Five protons and seven neutrons in the 0f7/2 shell with pairing and a quadrupole force: bounds on the lowest T = 1 level

Five protons and seven neutrons occupy one j = 7/2 orbit, a finite basis of 16 states, as in the simplest model of ⁵²Mn on a ⁴⁰Ca core. In MeV,
H = −1.5 n₀ − 0.81 n₁ − 0.47 n₂ − 0.05 n₃ + 0.33 n₄ + 0.52 n₅ + 0.33 n₆ − 0.47 n₇,
where n_J counts the pairs of angular momentum J = 0, …, 7 (isospin 1 for even J, 0 for odd). The pair energies are those of a quadrupole–quadrupole attraction, rounded, with a further 0.5 MeV of attraction for J = 0. Bound E, the lowest of the 34 levels with isospin T = 1 and any total spin I.

Bounds are rounded outwards (lower ones down, upper ones up). Gaps and percentages come from the printed numbers.

⟨H⟩ depends only on the mean n_J ≥ 0, so minimizing it under any conditions that every state obeys bounds E from below. There are 12·11/2 = 66 pairs, so E ≥ 66·(−1.5) = −99. Written as a sum over pairs, T² fixes Y = n₀ + n₂ + n₄ + n₆ at T(T + 1)/2 + 3·12·10/8 = 46. These sum rules give −85.20, at n₀ = 46 and n₁ = 20.

The square of the rank-k multipole operator (k = 1, …, 7) can't be negative. Recoupled into pairs, it is G_k = 12 + 2 Σ R_k(J) n_J ≥ 0, with R_k(J) = −8(−1)^J{7/2 7/2 J; 7/2 7/2 k} (a 6j symbol). The isovector one (k ≥ 1) is G′_k = 36 + 2 (Σ_(J even) − 3 Σ_(J odd)) R_k(J) n_J ≥ 0. The four holes form pairs too. In a channel of w = 2J + 1 (singlet) or 3(2J + 1) (triplet) states, reordering the operators counts h_J = n_J + w(1 − 2·12/16) ≥ 0 of them, so n₀ ≥ 3/2, n₁ ≥ 3/2, n₂ ≥ 15/2, n₃ ≥ 7/2, n₄ ≥ 27/2, n₅ ≥ 11/2, n₆ ≥ 39/2 and n₇ ≥ 15/2. The SO(5) quasi-spin Casimir gives n₀ = [(12 − v)(10 − v)/4 + t(t + 1) − 2]/8 at seniority v and reduced isospin t. State counting allows (v, t) = (2, 1), (2, 0) and (4, 1), with n₀ = 5/2, 9/4 and 3/2, so n₀ ≤ 5/2.

Of these 23 inequalities the minimum violates 13. Each step imposes the violated one that raises the bound most. Only the closest runners-up are named, and bounds come from the unrounded minima.
1. G′₇ = 36 − (12870 n₀ + 30030 n₁ + 6006 n₂ + 8190 n₃ + 910 n₄ + 630 n₅ + 30 n₆ + 6 n₇)/6435 is −448/3 there. Imposing G′₇ ≥ 0 gives E ≥ −27.03, at n₀ ≈ 17.93, n₆ ≈ 28.07 and n₇ = 20. In its place, G₃ (which was −105) would give −39.73, G₇ (which was −49) would give −40.37 and n₀ ≤ 5/2 would give −40.40.
2. G₇ = 12 − (12870 n₀ − 10010 n₁ + 6006 n₂ − 2730 n₃ + 910 n₄ − 210 n₅ + 30 n₆ − 2 n₇)/6435 is −24.0 there. Imposing G₇ ≥ 0 gives E ≥ −11.85, at n₀ ≈ 8.91, n₁ ≈ 3.85, n₆ ≈ 37.09 and n₇ ≈ 16.15. In its place, G′₁ (which was −74) would give −15.31, n₅ ≥ 11/2 would give −21.09 and n₁ ≥ 3/2 would give −21.12.
3. G′₂ = 36 + (210 n₀ − 510 n₁ + 98 n₂ − 30 n₃ − 70 n₄ + 330 n₅ − 70 n₆ − 294 n₇)/105 is −34.8 there. Imposing G′₂ ≥ 0 gives E ≥ −6.20, at n₁ ≈ 3.76, n₂ ≈ 19.15, n₅ ≈ 4.67, n₆ ≈ 26.85 and n₇ ≈ 11.57. In its place, n₅ ≥ 11/2 would give −6.36.
4. Imposing n₄ ≥ 27/2 gives E ≥ −4.08, at n₁ ≈ 3.75, n₂ ≈ 17.16, n₄ = 27/2, n₅ ≈ 5.20, n₆ ≈ 15.34 and n₇ ≈ 11.05. In its place, G₃ (which was −17) would give −5.52.
5. Imposing n₆ ≥ 39/2 gives E ≥ −4.02, at n₀ = 29/8, n₁ = 269/72, n₂ = 75/8, n₄ = 27/2, n₅ ≈ 5.67, n₆ = 39/2 and n₇ ≈ 10.60. In its place, G₁ (which was −5.7) would give −4.03.
6. Imposing n₀ ≤ 5/2 gives E ≥ −2.66, at n₀ = 5/2, n₁ ≈ 2.97, n₂ = 21/2, n₄ = 27/2, n₅ ≈ 5.60, n₆ = 39/2 and n₇ = 823/72. In its place, G₃ (which was −4.7) would give −4.02.
7. G′₁ = 36 − (126 n₀ − 354 n₁ + 102 n₂ − 234 n₃ + 46 n₄ − 18 n₅ − 42 n₆ + 294 n₇)/63 is −17.9 there. Imposing G′₁ ≥ 0 gives E ≥ −2.66, at n₀ = 5/2, n₁ = 103/70, n₂ = 21/2, n₃ ≈ 5.71, n₄ = 27/2, n₅ ≈ 2.67, n₆ = 39/2 and n₇ ≈ 10.15. In its place, n₃ ≥ 7/2 would give −2.66.
8. G₁ = 12 − (126 n₀ + 118 n₁ + 102 n₂ + 78 n₃ + 46 n₄ + 6 n₅ − 42 n₆ − 98 n₇)/63 is −1.1 there. Imposing G₁ ≥ 0 gives E ≥ −2.26, at n₀ = 5/2, n₁ ≈ 1.14, n₂ = 81/8, n₃ ≈ 6.13, n₄ = 27/2, n₅ ≈ 2.48, n₆ = 159/8 and n₇ ≈ 10.26. In its place, n₅ ≥ 11/2 would give −2.39.
9. Imposing n₅ ≥ 11/2 gives E ≥ −2.26, at n₀ = 5/2, n₁ = 169/45, n₂ = 81/8, n₃ ≈ 1.13, n₄ = 27/2, n₅ = 11/2, n₆ = 159/8 and n₇ ≈ 9.61. In its place, n₁ ≥ 3/2 would give −2.26.
10. Imposing n₃ ≥ 7/2 gives E ≥ −0.61, at n₀ = 5/2, n₁ ≈ 1.824, n₂ = 81/8, n₃ = 7/2, n₄ = 27/2, n₅ = 11/2, n₆ = 159/8 and n₇ ≈ 9.176. In its place, G₃ (which was −2.4) would give −1.32.
Now all 23 hold, and G′₇, G₇, G′₂ and n₆ ≥ 39/2 are no longer tight. The linear program's multipliers give a certificate, in which no term after the first is negative in this sector. Using Σ n_J = 66,
H = −3241/5400 + (22/45) h₄ + (269/300) (5/2 − n₀) + (301/4800) G′₁ + (1379/4800) G₁ + (623/540) h₅ + (941/1350) h₃ + (3893/5400) (Y − 46) ≥ −3241/5400.
Leaving out one group at a time, the linear program falls to −3.56 without the hole pairs, to −1.32 without the odd-rank G_k, to −0.99 without seniority and to −0.62 without the G′_k, and can spare the even-rank G_k.

Trial states in this sector bound E from above. The best T = 1 vector in 42 determinants (20 ms), with n_J ≈ 2.17, 1.85, 9.17, 4.02, 14.13, 5.66, 20.53, 8.47, gives E ≤ 1.15. The best vector's excess of 1.76 MeV over −0.61 comes from the certificate's terms (multiplier times value in the unrounded state), led by (301/4800)·7.59 for G′₁ (27%), (941/1350)·0.523 for h₃ (21%), (22/45)·0.631 for h₄ (18%), (269/300)·0.333 for (5/2 − n₀) (17%) and (623/540)·0.159 for h₅ (10%).

For O of the form a†a†a† (T1) or a†a†a (T2), the three-body terms of O†O + OO† ≥ 0 cancel, which leaves 37 matrix conditions on the n_J, of size ≤ 8. Step 10 violates seven, above all T2 at rank 7/2 and isospin 1/2. That one implies −96 n₀ + 227 n₁ − 63 n₂ + 113 n₃ − 12 n₄ + 14 n₅ + 29 n₆ − 52 n₇ ≥ 0, where step 10 has −54, and this cut alone gives −0.49. With all 37, a minimum (uncertified) has n_J ≈ 2.50, 2.08, 9.68, 3.50, 13.60, 5.50, 20.22, 8.92.
conditions | E ≥ | gap | time
sum rules | −85.20 | 3979% | <1 ms
linear program | −0.61 | 81% | 1 ms
+ T1 | −0.61 | 81% | 20 ms
+ T2 | −0.33 | 68% | 40 ms
Gaps to the upper bound are shares of the 2.17 MeV of binding below 3.32, the mean energy of all T = 1 states. So −0.33 ≤ E ≤ 1.15 MeV, with the lower bound from the T2 row, whose own certificate isn't printed.

At fixed I, Σ J(J + 1) n_J is fixed too, and each spin gets its own two lower bounds and upper bound. Here are eight of them.
I | levels | linear program | + T1, T2 | E ≤
1 | 3 | −0.34 | −0.13 | 1.24
2 | 3 | −0.50 | −0.26 | 1.15
3 | 5 | −0.16 | 0.02 | 1.57
4 | 4 | −0.24 | 0.01 | 1.63
5 | 5 | 0.17 | 0.33 | 2.07
6 | 4 | 0.16 | 0.45 | 1.19
7 | 4 | 0.64 | 0.85 | 1.85
8 | 2 | 1.61 | 1.76 | 2.95
The lowest T = 1 level lies at or below 1.15. Run on all 11 possible spins, listed or not, the linear program leaves I ≤ 7 for it, the least bound among the rest being 1.61 at I = 8. Adding T1 and T2 excludes no more. The least of all the spins' bounds, at I = 2, sharpens the result to E ≥ −0.26 MeV.